3-state Potts model on the pyrochlore lattice, with J₁, J₃ and J₃′

The infinite pyrochlore lattice has sites (0,0,0), (1,1,0), (1,0,1), (0,1,1), repeated with periods (2,2,0), (2,0,2) and (0,2,2), with metric R² = x² + y² + z². Each site has one of 3 colours s, and H = Σ J δ(sᵢ, sⱼ), counting each pair once, with couplings labelled by symmetry class.

class | R² | example | pairs per site
1 | 2 | (0,0,0) to (1,1,0) | 3
3 | 8 | (0,0,0) to (−2,2,0), no site at its midpoint | 3
3′ | 8 | (0,0,0) to (2,2,0), a site at its midpoint | 3

Bound the ground-state energy per site, E₀, for (J₁, J₃, J₃′) = (4, 2, −1), (20, 3, −5), (−20, 11, 10), (3, 1, −3) and (5, −1, 5).

With spatial averages P = ⟨δ(sᵢ, sⱼ)⟩, the energy per site is E = 3J₁P₁ + 3J₃P₃ + 3J₃′P₃′. An inequality that holds in every state of a small cluster can be averaged over all the cluster's symmetry images. That makes it a linear constraint on these moments in any configuration, periodic or not. Below, a, b, c, … are the values on a cluster's sites, in order, and brackets give the classes of their pairs. Each step adds a constraint that the last optimum violates, and minimizes E again. The steps were picked from a wider search, with the final certificate known.

For (4, 2, −1), E = 12P₁ + 6P₃ − 3P₃′. Term by term, E ≥ −3 at the moments (P₁, P₃, P₃′) = (0, 0, 1).
On the equilateral triangle a (0,0,0), b (2,2,0), c (2,0,2) [bc in class 3; ab, ac in 3′], weights −1, 1, 1 give ⟨Σ N²⟩ = 3 + 2P₃ − 4P₃′ ≥ 1, or L₁ = 1 + P₃ − 2P₃′ ≥ 0. Here N is the total weight of the sites of one colour, and 3 integers with a given sum have the least Σ N² when as equal as possible. It was −1 at the last optimum; now linear programming gives E ≥ −3/2 at (0, 0, 1/2).
On the regular tetrahedron a (0,0,0), b (1,1,0), c (1,0,1), d (0,1,1) [all pairs in class 1], unit weights give ⟨Σ N²⟩ = 4 + 12P₁ ≥ 4+1+1, or L₂ = −1 + 6P₁ ≥ 0. It was −1; now E ≥ 1/2 at (1/6, 0, 1/2).
On the regular tetrahedron a (0,0,0), b (2,2,0), c (2,0,2), d (0,2,2) [bc, bd, cd in 3; ab, ac, ad in 3′], weights −1, 1, 1, 1 give ⟨Σ N²⟩ = 4 + 6P₃ − 6P₃′ ≥ 1+1, or L₃ = 1 + 3P₃ − 3P₃′ ≥ 0. It was −1/2; now E ≥ 1 at (1/6, 0, 1/3).
The certificate is E − 1 = 2L₂ + L₃ + 3P₃, in which no term is negative. From above, a search of periodic cells suggests colour 1 at (0,0,0), (−3,1,0), (5,1,0), (2,2,0), (0,−3,1), (0,1,1), (1,4,1), (0,5,1), (3,1,2), (1,2,3), (0,0,4), (1,0,5); colour 2 at (0,−4,0), (4,0,0), (1,1,0), (1,5,0), (3,2,1), (2,3,1), (0,2,2), (0,−1,3), (−1,0,3), (3,0,3), (0,3,3), (1,1,4); otherwise colour 3, with periods (2,2,4), (−2,4,2), (4,4,−4) (36-site cell). Per cell 18 of 108, 0 of 108 and 36 of 108 pairs are alike, which matches the optimum, so E₀ = 1.
Relative to the ordering energy (a uniformly random configuration’s energy minus this one’s), 5 − 1 = 4, the gap went 100%, 63%, 13%, 0, and dropping one constraint reopens it to 50% (L₂) or 13% (L₃). For general couplings the multipliers are J₁/2 on L₂, −J₃′ on L₃ and 3J₃ + 3J₃′ on P₃. Varying J₃ alone, the proof holds for J₃ ≥ 1. Below 1 the structure is beaten by colour 1 at (0,0,0), (2,3,1), (0,5,1), (0,2,2); colour 2 at (2,2,0), (0,4,0), (1,5,0), (1,0,1), (3,2,1), (1,3,2); otherwise colour 3, with periods (2,0,2), (2,4,−2), (−2,4,2) (16-site cell), with moments (1/6, 1/3, 2/3).

For (20, 3, −5), E = 60P₁ + 9P₃ − 15P₃′. With L₁ to L₃, E ≥ 3 at (1/6, 1/3, 2/3).
The certificate is E − 3 = 6L₁ + 10L₂ + L₃. Take colour 1 at (0,0,0), (2,3,1), (0,5,1), (0,2,2); colour 2 at (2,2,0), (0,4,0), (1,5,0), (1,0,1), (3,2,1), (1,3,2); otherwise colour 3, with periods (2,0,2), (2,4,−2), (−2,4,2) (16-site cell). Per cell 8 of 48, 16 of 48 and 32 of 48 pairs are alike, which matches the optimum, so E₀ = 3.
Relative to the ordering energy, 18 − 3 = 15, dropping one constraint reopens the gap to 13% (L₁), 67% (L₂) or 3.3% (L₃). The simpler choice of colour 1 at (0,0,0); colour 2 at (0,1,1); otherwise colour 3, with periods (2,2,0), (2,0,2), (0,2,2) (4-site cell) has moments (1/6, 1, 1), so the certificate's nonzero term is L₃ = 1, and it lies 1 above the lower bound.

For (−20, 11, 10), E = −60P₁ + 33P₃ + 30P₃′. With L₁ to L₃, E ≥ −60 at (1, 0, 0).
On (0,0,0), (1,1,0), (2,2,0) [ab, bc in 1; ac in 3′], weights 1, −1, 1 give ⟨Σ N²⟩ = 3 − 4P₁ + 2P₃′ ≥ 1, or L₄ = 1 − 2P₁ + P₃′ ≥ 0. It was −1; now E ≥ −30 at (2/3, 0, 1/3).
On (−1,−1,0), (0,0,0), (1,0,1) [ab, bc in 1; ac in a further class 2, with R² = 6], weights 1, −1, 1 give ⟨Σ N²⟩ = 3 − 4P₁ + 2P₂ ≥ 1, or 1 − 2P₁ + P₂ ≥ 0. On the tetrahedron a (0,0,0), b (−2,2,0), c (0,1,1), d (−2,0,2) [ac in 1; bc, cd in 2; ab, ad, bd in 3], weights 1, 1, −1, 1 give ⟨Σ N²⟩ = 4 − 2P₁ + 6P₃ − 4P₂ ≥ 1+1, or 1 − P₁ + 3P₃ − 2P₂ ≥ 0. Adding these two with weights 2 and 1 cancels P₂ and leaves L₅ = 3 − 5P₁ + 3P₃ ≥ 0. It was −1/3, but (3/5, 0, 1/5) still reaches −30.
On the sites of L₃, unit weights give ⟨Σ N²⟩ = 4 + 6P₃ + 6P₃′ ≥ 4+1+1, or L₆ = −1 + 3P₃ + 3P₃′ ≥ 0. It was −2/5; now E ≥ −28 at (7/11, 2/33, 3/11).
On a (0,0,0), b (1,1,0), c (2,2,0), d (1,0,1), e (2,0,2), f (0,2,2), with [ab] for δ(a, b), add these lines, whose means follow the arrows:
  −2([ab] + [ad]) − 8([bc] + [bd] + [de]) → −28P₁
  5[ce] + 3([cf] + [ef]) → 11P₃
  3([ac] + [ae]) + [af] → 7P₃′
  2([be] + [cd]) − 2([bf] + [df]) → 0, in class 2
Over 3⁶ states the least sum is −15, so L₇ = 15 − 28P₁ + 11P₃ + 7P₃′ ≥ 0. It was −8/33; now E ≥ −248/9 at (17/27, 2/27, 7/27).
The certificate is E + 248/9 = (13/3)L₄ + (77/18)L₆ + (11/6)L₇. Take colour 1 at (0,0,0), (1,1,0), (5,1,0), (1,0,1), (5,0,1), (0,1,1), (2,0,2), (0,1,5); colour 2 at (2,2,0), (3,3,0), (4,1,1), (3,2,1), (2,3,1), (3,1,2), (3,0,3), (0,0,4); otherwise colour 3, with periods (4,2,−2), (4,−2,2), (2,4,2) (24-site cell). Per cell 42 of 72, 6 of 72 and 18 of 72 pairs are alike, and the moments are (7/12, 1/12, 1/4), so −248/9 ≤ E₀ ≤ −99/4. The gap, (13/3)·(1/12) + (11/6)·(4/3) = 101/36, comes from L₄ = 1/12 and L₇ = 4/3. The search did not close it.
Relative to the ordering energy, 1 + 99/4 = 103/4, the gap went 137%, 20%, 20%, 13%, 11%, and dropping one constraint widens it to 17% (L₄), 20% (L₆) or 13% (L₇). The simpler choice of colour 1 at (0,0,0), (1,1,0), (1,0,1), (0,1,1); colour 2 at (0,0,4), (1,1,4), (1,0,5), (0,1,5); otherwise colour 3, with periods (2,0,2), (0,4,0), (−2,2,4) (12-site cell) has moments (7/12, 1/6, 1/6), so the certificate's nonzero term is L₇ = 5/3, and it lies (11/6)·(5/3) = 55/18 above the lower bound.

For (3, 1, −3), E = 9P₁ + 3P₃ − 9P₃′. With L₁ to L₇, E ≥ −9/2 at (1/6, 1, 1).
The certificate is E + 9/2 = 3L₁ + (3/2)L₂ + 3(1 − P₃′). Take colour 1 at (0,0,0); colour 2 at (0,1,1); otherwise colour 3, with periods (2,2,0), (2,0,2), (0,2,2) (4-site cell). Per cell 2 of 12, 12 of 12 and 12 of 12 pairs are alike, which matches the optimum, so E₀ = −9/2.
Relative to the ordering energy, 1 + 9/2 = 11/2, dropping one constraint reopens the gap to 18% (L₁) or 27% (L₂). As P₃ = 1 + L₁ − 2(1 − P₃′), and P₃ ≤ 1 always, any configuration within ε of E₀ has 1 − (2/3)ε ≤ P₃ ≤ 1.

For (5, −1, 5), E = 15P₁ − 3P₃ + 15P₃′. With L₁ to L₇, E ≥ −1/2 at (1/6, 1, 0).
On a (0,0,0), b (1,1,0), c (2,2,0), d (0,1,1), e (2,0,2) [ab, ad, bc, bd in 1; be, cd, de in 2; ce in 3; ac, ae in 3′], weights 1, 1, 2, 1, −1 give ⟨Σ N²⟩ = 8 + 10P₁ − 4P₃ + 2P₃′ ≥ 4+1+1, or L₈ = 1 + 5P₁ − 2P₃ + P₃′ ≥ 0. It was −1/6; now E ≥ −1/4 at (1/6, 11/12, 0).
On a (0,0,0), b (1,1,0), c (2,2,0), d (1,0,1), e (2,0,2), f (0,2,2) [ab, ad, bc, bd, de in 1; be, bf, cd, df in 2; ce, cf, ef in 3; ac, ae, af in 3′], weights 1, 1, 1, 1, 1, −1 give ⟨Σ N²⟩ = 6 + 10P₁ − 2P₃ + 2P₃′ ≥ 4+1+1, or L₉ = 5P₁ − P₃ + P₃′ ≥ 0. It was −1/12; now E ≥ 0 at (1/6, 5/6, 0).
On a (4,0,0), b (1,1,0), c (1,0,1), d (3,2,1), e (3,1,2) [bc, de in 1; ad, ae, bd, ce in 2; be, cd in 3; ab, ac in a further class 4, with R² = 10], weights 1, 1, 1, −1, −1 give ⟨Σ N²⟩ = 5 + 4P₁ − 4P₃ − 8P₂ + 4P₄ ≥ 1, or 1 + P₁ − P₃ − 2P₂ + P₄ ≥ 0. On a (3,0,−1), b (3,−1,0), c (0,0,0), d (1,1,0), e (2,2,0), f (1,0,1) [ab, cd, cf, de, df in 1; ad, ae, bf, ef in 2; af, bd in 3; ce in 3′; ac, bc, be in 4], weights −1, −1, 1, 1, 1, 1 give ⟨Σ N²⟩ = 6 + 10P₁ − 4P₃ + 2P₃′ − 4P₂ − 6P₄ ≥ 1+1, or 2 + 5P₁ − 2P₃ + P₃′ − 2P₂ − 3P₄ ≥ 0. On a (2,1,−1), b (1,2,−1), c (0,0,0), d (1,1,0), e (2,2,0), f (1,0,1), g (0,1,1) [ab, ad, ae, bd, be, cd, cf, cg, de, df, dg, fg in 1; ac, af, bc, bg, ef, eg in 2; ag, bf, ce in 3′], unit weights give ⟨Σ N²⟩ = 7 + 24P₁ + 6P₃′ + 12P₂ ≥ 9+4+4, or −5 + 12P₁ + 3P₃′ + 6P₂ ≥ 0. Adding these three with weights 9, 3 and 4 cancels P₂ and P₄ and leaves L₁₀ = −5 + 72P₁ − 15P₃ + 15P₃′ ≥ 0. It was −11/2; now E ≥ 11/10 at (1/6, 7/15, 0).
The certificate is E − 11/10 = (1/10)L₂ + (1/5)L₁₀ + 12P₃′. Take colour 1 at (1,1,0), (−1,3,0), (0,1,1), (2,3,1), (3,1,2), (1,3,2), (0,−1,3), (2,1,3); colour 2 at (2,1,−1), (0,0,0), (−2,2,0), (2,−1,1), (1,0,1), (3,2,1), (0,−2,2), (−2,0,2), (−1,0,3), (1,2,3), (0,3,3), (0,1,5); otherwise colour 3, with periods (4,4,0), (4,0,4), (0,4,4) (32-site cell). Per cell 28 of 96, 96 of 96 and 0 of 96 pairs are alike, and the moments are (7/24, 1, 0), so 11/10 ≤ E₀ ≤ 11/8. The gap, (1/10)·(3/4) + (1/5)·1 = 11/40, comes from L₂ = 3/4 and L₁₀ = 1. The search did not close it.
Relative to the ordering energy, 9 − 11/8 = 61/8, the gap went 25%, 21%, 18%, 3.6%, and dropping one constraint widens it to 3.8% (L₂) or 18% (L₁₀). The simpler choice of colour 1 at (0,0,0), (4,0,0), (1,1,0), (3,1,2), (3,0,3), (0,3,3), (1,0,5), (0,1,5); colour 2 at (5,1,0), (2,2,0), (0,1,1), (4,1,1), (3,2,1), (2,0,2), (1,3,2), (1,2,3); otherwise colour 3, with periods (4,2,−2), (4,−2,2), (2,4,2) (24-site cell) has moments (7/36, 1/3, 1/36), so the certificate's nonzero terms are L₂ = 1/6, L₁₀ = 53/12 and P₃′ = 1/36, and it lies (1/10)·(1/6) + (1/5)·(53/12) + 12·(1/36) = 37/30 above the lower bound.

The searches whose results were kept took 0.7 s.